Completing the square for a three-term power-law potential in three dimensions

(a) A particle in three dimensions has H = −∇² + V with V = r²/2 − 4r + 4/r² (ħ²/2m = 1). E₀ is its lowest energy with angular momentum ℓ = 1. Bound E₀ from below by factorizing H, and from above by a trial state.
(b) As in (a), with V = r²/2 − 4r + 6/r² and ℓ = 2.
(c) As in (a), with V = r²/2 − 4r + 8/r² and ℓ = 3.

Bounds are rounded outwards (lower ones down, upper ones up). Gaps, and the percentages by which bounds miss, come from the rounded numbers as printed.

(a) Writing ψ = rYf(r), with Y a spherical harmonic, makes f a radial function in 5 dimensions, with ∇²f = f″ + 4f′/r and weight r⁴.

For real W(r), integrating ‖f′ + Wf‖² by parts gives H = A†A + U, with A = d/dr + W and U = V + div W − W², where div W = W′ + 4W/r (it is enough to treat f that vanish near r = 0). As A†A ≥ 0, E₀ ≥ inf U, and a number lies under U if the difference can be written with no negative term.

With W = ar, U = (1/2 − a²)r² − 4r + 5a + 4/r², and inf U is largest near a = 0.137. For W = r/6,
  div W = 5/6 and W² = r²/36
  U = 17r²/36 − 4r + 5/6 + 4/r²
  r²(U + 602/81) = 17r⁴/36 − 4r³ + 1339r²/162 + 4 = (r − 13/3)²(17r²/36 + 5r/54 + 65/324) + 679/2916 ≥ 0
so E₀ ≥ −602/81 > −7.433.

With W = br + a, U = (1/2 − b²)r² − (2ab + 4)r + 5b − a² + 4a/r + 4/r², and inf U is largest near a = −2.06 and b = 0.606. For W = 3r/5 − 41/20,
  div W = 3 − 41/(5r) and W² = 9r²/25 − 123r/50 + 1681/400
  U = 7r²/50 − 77r/50 − 481/400 − 41/(5r) + 4/r²
  r²(U + 9421/1360) = 7r⁴/50 − 77r³/50 + 2433r²/425 − 41r/5 + 4 = (r − 17/4)²[(7/50)(r − 5/4)² + 3/1360] + 23/2560 ≥ 0
so E₀ ≥ −9421/1360 > −6.928.

Upper bound. The mean energy of any trial state is at least E₀. Take f = φ = r¹⁰ e^(−3r), so that f′/φ = 10/r − 3. Averaging over the normalized φ², ⟨rⁿ⁺¹⟩/⟨rⁿ⟩ = (n + 25)/6, so ⟨1/r²⟩ = 3/46, ⟨1/r⟩ = 1/4, ⟨r⟩ = 25/6 and ⟨r²⟩ = 325/18. Then
  kinetic = ⟨9 − 60/r + 100/r²⟩ = 9 − 15 + 150/23 = 12/23
  potential = ⟨r²/2 − 4r + 4/r²⟩ = 325/36 − 50/3 + 6/23 = −6109/828
and E₀ ≤ 12/23 − 6109/828 = −5677/828 < −6.856.

So −6.928 ≤ E₀ ≤ −6.856, a gap of 8.2% of the height above the bottom of the well (0.874). Numerically (uncertified) E₀ ≈ −6.8836. On the same scale the lower bounds −7.433 and −6.928 miss it by 63% and 5.1%, and the upper by 3.2%. In the numerical state, and for the last W, ⟨A†A⟩ makes up 3% of E₀ + 9421/1360 and ⟨U + 9421/1360⟩ the other 97%.

(b) Writing ψ = r²Yf(r), with Y a spherical harmonic, makes f a radial function in 7 dimensions, with ∇²f = f″ + 6f′/r and weight r⁶.

For real W(r), integrating ‖f′ + Wf‖² by parts gives H = A†A + U, with A = d/dr + W and U = V + div W − W², where div W = W′ + 6W/r (it is enough to treat f that vanish near r = 0).

With W = ar, U = (1/2 − a²)r² − 4r + 7a + 6/r², and inf U is largest near a = 0.179. For W = r/6,
  div W = 7/6 and W² = r²/36
  U = 17r²/36 − 4r + 7/6 + 6/r²
  r²(U + 7) = 17r⁴/36 − 4r³ + 49r²/6 + 6 = (17/36)(r² − 72r/17 − 3/5)² + (67/255)(r − 306/67)² + 2341/6700 ≥ 0
so E₀ ≥ −7.

With W = br + a, U = (1/2 − b²)r² − (2ab + 4)r + 7b − a² + 6a/r + 6/r², and inf U is largest near a = −1.88 and b = 0.592. For W = 59r/100 − 187/100,
  div W = 413/100 − 561/(50r) and W² = 3481r²/10000 − 11033r/5000 + 34969/10000
  U = 1519r²/10000 − 8967r/5000 + 6331/10000 − 561/(50r) + 6/r²
  r²(U + 164/25) = 1519r⁴/10000 − 8967r³/5000 + 71931r²/10000 − 561r/50 + 6 = (1519/10000)(r² − 183r/31 + 25/4)² + (23/24800)(r − 279/46)² + 4753/147200 ≥ 0
so E₀ ≥ −164/25 = −6.56.

Upper bound. Take f = φ = r¹² e^(−7r/2), so that f′/φ = 12/r − 7/2. Averaging over the normalized φ², ⟨rⁿ⁺¹⟩/⟨rⁿ⟩ = (n + 31)/7, so ⟨1/r²⟩ = 49/870, ⟨1/r⟩ = 7/30, ⟨r⟩ = 31/7 and ⟨r²⟩ = 992/49. Then
  kinetic = ⟨49/4 − 84/r + 144/r²⟩ = 49/4 − 98/5 + 1176/145 = 441/580
  potential = ⟨r²/2 − 4r + 6/r²⟩ = 496/49 − 124/7 + 49/145 = −51539/7105
and E₀ ≤ 441/580 − 51539/7105 < −6.493.

So −6.560 ≤ E₀ ≤ −6.493, a gap of 6.0% of the height above the bottom of the well (1.12). Numerically (uncertified) E₀ ≈ −6.5166. On the same scale the lower bounds −7.000 and −6.560 miss it by 43% and 3.9%, and the upper by 2.1%. In the numerical state, and for the last W, ⟨A†A⟩ makes up 2% of E₀ + 164/25 and ⟨U + 164/25⟩ the other 98%.

(c) Writing ψ = r³Yf(r), with Y a spherical harmonic, makes f a radial function in 9 dimensions, with ∇²f = f″ + 8f′/r and weight r⁸.

For real W(r), integrating ‖f′ + Wf‖² by parts gives H = A†A + U, with A = d/dr + W and U = V + div W − W², where div W = W′ + 8W/r (it is enough to treat f that vanish near r = 0).

With W = ar, U = (1/2 − a²)r² − 4r + 9a + 8/r², and inf U is largest near a = 0.214. For W = r/4,
  div W = 9/4 and W² = r²/16
  U = 7r²/16 − 4r + 9/4 + 8/r²
  r²(U + 261/40) = 7r⁴/16 − 4r³ + 351r²/40 + 8 = (7/16)(r² − 32r/7 − 4/5)² + (93/280)(r − 448/93)² + 29/2325 ≥ 0
so E₀ ≥ −261/40 > −6.53.

Upper bound. Take f = φ = r¹² e^(−11r/3), so that f′/φ = 12/r − 11/3. Averaging over the normalized φ², ⟨rⁿ⁺¹⟩/⟨rⁿ⟩ = 3(n + 33)/22, so ⟨1/r²⟩ = 121/2232, ⟨1/r⟩ = 11/48, ⟨r⟩ = 9/2 and ⟨r²⟩ = 459/22. Then
  kinetic = ⟨121/9 − 88/r + 144/r²⟩ = 121/9 − 121/6 + 242/31 = 605/558
  potential = ⟨r²/2 − 4r + 8/r²⟩ = 459/44 − 18 + 121/279 = −87583/12276
and E₀ ≤ 605/558 − 87583/12276 < −6.05.

So −6.53 ≤ E₀ ≤ −6.05, a gap of 33% of the height above the bottom of the well (1.46). Numerically (uncertified) E₀ ≈ −6.068. On the same scale the lower bound misses it by 32%, and the upper by 1.2%. In the numerical state, ⟨A†A⟩ makes up 29% of E₀ + 261/40 and ⟨U + 261/40⟩ the other 71%.